Stretching zero-point energy of trichloroalumane

Consider the 3 bonds of trichloroalumane (SMILES [Cl][Al]([Cl])[Cl]), leaving out all other motion: 1, 2 and 3 are Al–Cl (2.079 Å, a = 1.45 Å⁻¹). With Δrᵢ a bond's extension and aᵢ its Morse parameter, let xᵢ = aᵢΔrᵢ ∈ ℝ, pᵢ = −i∂/∂xᵢ and yᵢ = 1 − exp(−xᵢ). Wilson's kinetic matrix and B3LYP/def2-TZVPP force constants, rounded and without couplings under 0.4%, give symmetric matrices g and f. In cm⁻¹, H = p·gp + y·fy, with

p·gp = 2.33(p₁² + p₂² + p₃²) − 1.3(p₁p₂ + p₁p₃ + p₂p₃),
y·fy = 33000(y₁² + y₂² + y₃²) + 2600(y₁y₂ + y₁y₃ + y₂y₃).

Bound its lowest eigenvalue E. All claims are about this model, not about experiment.

Bounds, including any figure marked "at least" or "at most", are rounded outwards (lower ones down, upper ones up); within lower bounds, ε and d·η/2 are rounded up, and the bonds' energies down, while the full N is shrunk slightly. The percentages below come from the printed numbers.

Uncoupled, each bond would be a Morse oscillator with energy √(gᵢᵢfᵢᵢ) − gᵢᵢ/4, in all 3·276.708 = 830.124. Since |2gᵢⱼpᵢpⱼ| ≤ ε(gᵢᵢpᵢ² + gⱼⱼpⱼ²) for ε = |gᵢⱼ|/√(gᵢᵢgⱼⱼ), and likewise for f, paying for the cross terms leaves the shares (0.442, 0.442, 0.442) of the gᵢᵢ and (0.92, 0.92, 0.92) of the fᵢᵢ. So E ≥ 3·176.56 = 529.68, and with one quantum in bond 1 the next level is at least 881.27.

Completing a square with any vector field F(x) gives p·gp ≥ div F − F·g⁻¹F. Take F = N(y − η) for a matrix N with diagonal d, so that div F = Σdᵢ(1 − yᵢ), and put η = f⁻¹d/2. What remains is a quadratic form, and

E ≥ tr N − d·η/2 whenever f − Nᵀg⁻¹N ⪰ 0.

For N = diag(191.4, 191.4, 191.4) that matrix has the pivots 12900, 9730, 98.8, and E ≥ 574.2 − 0.78. The choice N = √(gf) makes the matrix vanish. Its trace is half the sum of the harmonic frequencies 383.0, 614.7, 614.7, which before their rounding is at least 806.195. It has d = (268.73, 268.73, 268.73) and η = (0.00377, 0.00377, 0.00377), whose unrounded values give d·η/2 ≤ 1.522. A rounded version that passes the test exactly is N = [268.72, −38.62, −38.62; −38.62, 268.72, −38.62; −38.62, −38.62, 268.72], which gives 804.638.

From above, take the product of exp(−bᵢ(1 − mᵢ)xᵢ + bᵢyᵢ), with b = (119, 119, 119) and means ⟨y⟩ = m = (0.00389, 0.00389, 0.00389). Its energy is 414.29 (kinetic) + 414.35 (variances) + 1.62 (m·fm). Ritz's method multiplies it by polynomials in y. Each distance below is to the best opposite bound, 804.681 or 804.717, relative to the anharmonic correction 1.522.

method | bound | distance | time
N diagonal | ≥ 573.42 | 15200% | 30 ms
N full (9 entries) | ≥ 804.673 | 2.9% | 3 ms
degree 0 (1 function) | ≤ 830.3 | 1680% | 20 ms
degree 2 (10 functions) | ≤ 806.4 | 113% | 20 ms
degree 4 (35 functions) | ≤ 804.84 | 10% | 40 ms
degree 6 (84 functions) | ≤ 804.725 | 2.9% | 30 ms
degree 8 (165 functions) | ≤ 804.717 | 2.4% | 40 ms

Temple's inequality, with the variance 2.718 at degree 8 and the next level's bound 881.27, gives E ≥ 804.681. That beats the full N. So 804.681 ≤ E ≤ 804.717 for trichloroalumane, and the uncoupled value is too high by at least 25.

Relative to the diagonal, bonds 1 and 2 are coupled by −0.279 in g and 0.039 in f, and their y's have correlation −0.174 in the Ritz state. Ignoring it in every pair costs at most 240 from below (N diagonal) and at most 26 from above (a product).

Gaps and ratios use the printed bounds unless stated. Intermediate decimals and uncertified values are each rounded from full precision. The final lower bound is from Temple's inequality. The rounded N that is printed proves less.